Zero-point energy of NO₂ with the exact kinetic energy

In NO₂, let ρ₁ and ρ₂ be the vectors from the central N to the two O atoms, in units of 1.191 Å, and θ the angle between them. Put uᵢ = 1/|ρᵢ|, zᵢ = 1 − uᵢ and d = cos θ + 0.7. With the commonest isotopes and the centre of mass removed, in cm⁻¹,

H = −0.743(∇₁² + ∇₂²) − (0.9212∇₁ + 0.9212∇₂)² + V₁ + V₂ + 0.743(u₁² + u₂²)(55100d² − 19400d³) + W,
Vᵢ = 408000zᵢ² − 547000zᵢ³ + 20000000zᵢ⁶,
W = 160000z₁z₂ − 42000(z₁u₁d + z₂u₂d).

The potential was fitted to B3LYP/def2-TZVPP gradients near equilibrium, except for the sixth powers, which were added to keep each Vᵢ above most of its quadratic term. The bend had its last coefficient reduced in size, to leave it one minimum. The rounded numbers define H. Bound the lowest of its levels E₀ ≤ E₁ ≤ … with zero angular momentum and no exchange symmetry imposed. All claims are about this model, not about experiment.

Bounds, including any figure marked "at least", are rounded outwards (lower ones down, upper ones up), and the coefficients of inequalities in the safe direction. Gaps and percentages come from the printed bounds.

Three steps lead to a solvable operator below H. The term with the sum of gradients is the central N atom's kinetic energy, which is nonnegative and is dropped. By Sturm's theorem Vᵢ ≥ 330000zᵢ². And completing squares, 160000z₁z₂ ≥ −80000(z₁² + z₂²) and −42000zᵢuᵢd ≥ −35000zᵢ² − 17000·0.743uᵢ²d².

At zero angular momentum ψ depends only on the lengths ρᵢ and on c = cos θ, and on ρ₁ρ₂ψ each −∇ᵢ² acts as −∂²/∂ρᵢ² + uᵢ²L², with L² = −∂_c(1 − c²)∂_c. What is left therefore separates, since both bonds see the same angular operator L² + 38100d² − 19400d³. Its lowest levels λ are at least 137.9 and 413.28, as found in Legendre polynomials with the potential among high degrees replaced by its minimum.

Each bond is then a Kratzer problem k(−∂²/∂ρ² + λu²) + Dz², with levels D(1 − g/n²) for g = D/k and n = v + ½ + √(g + λ + ¼), v = 0, 1, …. For N–O, k = 0.743 and D = 330000 − 80000 − 35000 = 215000, so g ≈ 289367 and the lowest has n − √g ≈ 0.628394 and an energy of at least 501.43. Adding the two bonds' energies at the same λ, for quanta (v₁, v₂, angular), gives E₀ ≥ 1002.86 from (0, 0, 0), E₁ ≥ 1410.16 from (0, 0, 1), E₂ ≥ 1797.21 from (0, 1, 0) and E₃ ≥ 1797.21 from (1, 0, 0) (200 ms).

That bound on E₀ is 913 under the best upper bound below, or 48% of E₀. In the best trial state below (uncertified), the central atom's kinetic energy accounts for 455 of it, the lowered stretching curves for 150 and the cross terms for 233; the other 75 is gained by relaxing the state.

Temple's inequality needs a bound on E₁ above E₀ ≈ 1916.0, and 1410.16 is below it. Call the separable operator H₀. The levels of H₀ + t(H − H₀) rise with t, so a lower bound at one t holds at all larger t, and for H. If at some t a level's Ritz value is under the known bound on the next, Lehmann's method bounds that level and all lower ones from below. Starting from the separable state (0, 2, 0), with 520 functions (32 s):

t | known | Ritz value of the level beneath, at this t | new bounds
0.14 | E₈ ≥ 2587.16 | 2540.8 | E₇ ≥ 2540.6, E₅ ≥ 2493.3
0.34 | E₅ ≥ 2493.3 | 2443.0 | E₄ ≥ 2443, E₃ ≥ 2422.4
0.38 | E₃ ≥ 2422.4 | 2395.1 | E₂ ≥ 2394.6
0.72 | E₂ ≥ 2394.6 | 2353.3 | E₁ ≥ 2348.2

Now take ρ₁^507.3 exp(−506ρ₁) ρ₂^507.3 exp(−506ρ₂) (1 − cos θ)^83(1 + cos θ)^15 times a polynomial in ρ₁, ρ₂ and cos θ. All integrals are rational multiples of its norm (4.4 s). The Ritz energy ε is an upper bound, and with E₁ ≥ 2348.2 and the variance σ², Temple's lower bound is ε − σ²/(2348.2 − ε), provided that the denominator is positive.

degree | functions | ε | σ² | Temple's bound | gap/E₀
0 | 1 | 2043 | 309000 | 1030 | 53%
2 | 10 | 1932 | 61780 | 1783 | 7.8%
4 | 35 | 1918 | 10810 | 1892 | 1.4%
6 | 84 | 1916.3 | 1717 | 1912.2 | 0.21%
8 | 165 | 1916.03 | 322.1 | 1915.27 | 0.040%
10 | 286 | 1916.00 | 82.59 | 1915.80 | 0.010%

So 1915.80 ≤ E₀ ≤ 1916.00 for NO₂. The harmonic frequencies of this H are 1693.4, 1390.8 and 773.1, and half their sum, 1928.65, is too high by at least 12. The best state has ⟨zᵢ⟩ = 0.00365 and ⟨d⟩ = −1.7×10⁻⁵, uncertified.

Gaps and ratios use the printed bounds unless stated. Intermediate decimals and uncertified values are each rounded from full precision. The final lower bound is the row of degree 10.